Delsarte–Yudin bounds for 5 particles on the sphere S² with the long-range repulsion −r³

N = 5 classical particles lie on the unit sphere in ℝ³, and r is the chord between two. The energy E sums −r³ over all 10 pairs, and E₀ is its minimum. Particles may coincide.

Bounds, including those on the energy's second difference in N, are rounded outwards (lower ones down, upper ones up) after allowing for numerical error, which can move even a round value. Gaps and the slack on the trial come from the printed bounds.

With t = x·y = 1 − r²/2, a pair has f(t) = −(2 − 2t)^(3/2). The zonal polynomials of S² are P₁ = t, P₂ = (3t² − 1)/2, P₃ = (5t³ − 3t)/2, P₄ = (35t⁴ − 30t² + 3)/8, P₅ = (63t⁵ − 70t³ + 15t)/8, … By the addition theorem, each structure factor S_k = 1 + (2/5) Σ_pairs P_k(t) is a sum of squares. For h = Σ c_k P_k,
E = 12.5 c₀ − 2.5 h(1) + Σ_pairs (f − h) + 2.5 Σ_(k≥1) c_k S_k,
so E₀ ≥ 12.5 c₀ − 2.5 h(1) if h ≤ f and c₁, c₂, … ≥ 0. Numerically f = −3.20 + 4.11 P₁ − 0.762 P₂ − 0.0970 P₃ − 0.0288 P₄ − 0.0117 P₅ − 0.00570 P₆ + … The negative P₂ term rules out h = f.

Linear programs find h, and interval arithmetic proves h ≤ f. The dual optimum (uncertified) gives a particle w partners at each contact point t, and its first negative S_k shows the least degree worth trying next.
degree | t (w) with w ≥ 0.01 | f(t) | lower bound | next S_k ≤ −0.002 (k ≤ 30) | seconds
1 | −1 (2.5), 1 (1.5) | −8, 0 | −50.01 | – | <0.01

The best of 300 descents puts the particles on 2 sites, to within r = 0.02: 1 site holding 3 and 1 site holding 2. Pairs of sites lie at t = −1 (×1). Its S_k start 0.20, 5.0, 0.20, 5.0, 0.20, 5.0. Its verified energy gives −50.01 ≤ E₀ ≤ −47.99. Random positions average −32.00, so the correlation energy (the amount that the upper bound saves) is 15.99. Relative to the correlation energy, the gap is 13% at degree 1.

A short certificate is exactly
h = −4.001 + 4 P₁,
with h ≤ f proved on 14 subintervals. It has h(1) = −0.001 against f(1) = 0, so E₀ ≥ −50.01. Its slack on the trial is 2.02. From unrounded values, S₁ supplies 99.5% of that. The table shares out the rest, assigning the trial's pairs to the nearest local minimum of f − h.
t | P₁ | f | h | pairs | share of slack
−1 | −1 | −8.000 | −8.001 | 6 | 0.3%
1 | 1 | 0 | −0.001 | 4 | 0.2%

The same h gives E₀ ≥ −2.0005N² + 0.0005N for every N.
N | lower | trial's sites × occupancy | upper
3 | −18.01 | 1×2 + 1×1 | −15.99
4 | −32.00600 | 2×2 | −31.99999
5 | −50.01 | 1×3 + 1×2 | −47.99
6 | −72.0150 | 2×3 | −71.9999
7 | −98.03 | 1×4 + 1×3 | −95.99
With the best bounds for 5, this puts E₀(6) − 2E₀(5) + E₀(4) between −8.1 and −3.9.

Must particles come close? If all pairs have r ≥ r₀, h ≤ f is only needed there, and degree 30 gives E ≥ −49.10 for r₀ = 0.3, E ≥ −48.48 for r₀ = 0.4 and E ≥ −47.74 for r₀ = 0.5. The last exceeds the upper bound, so every ground state has a pair with r < 0.5.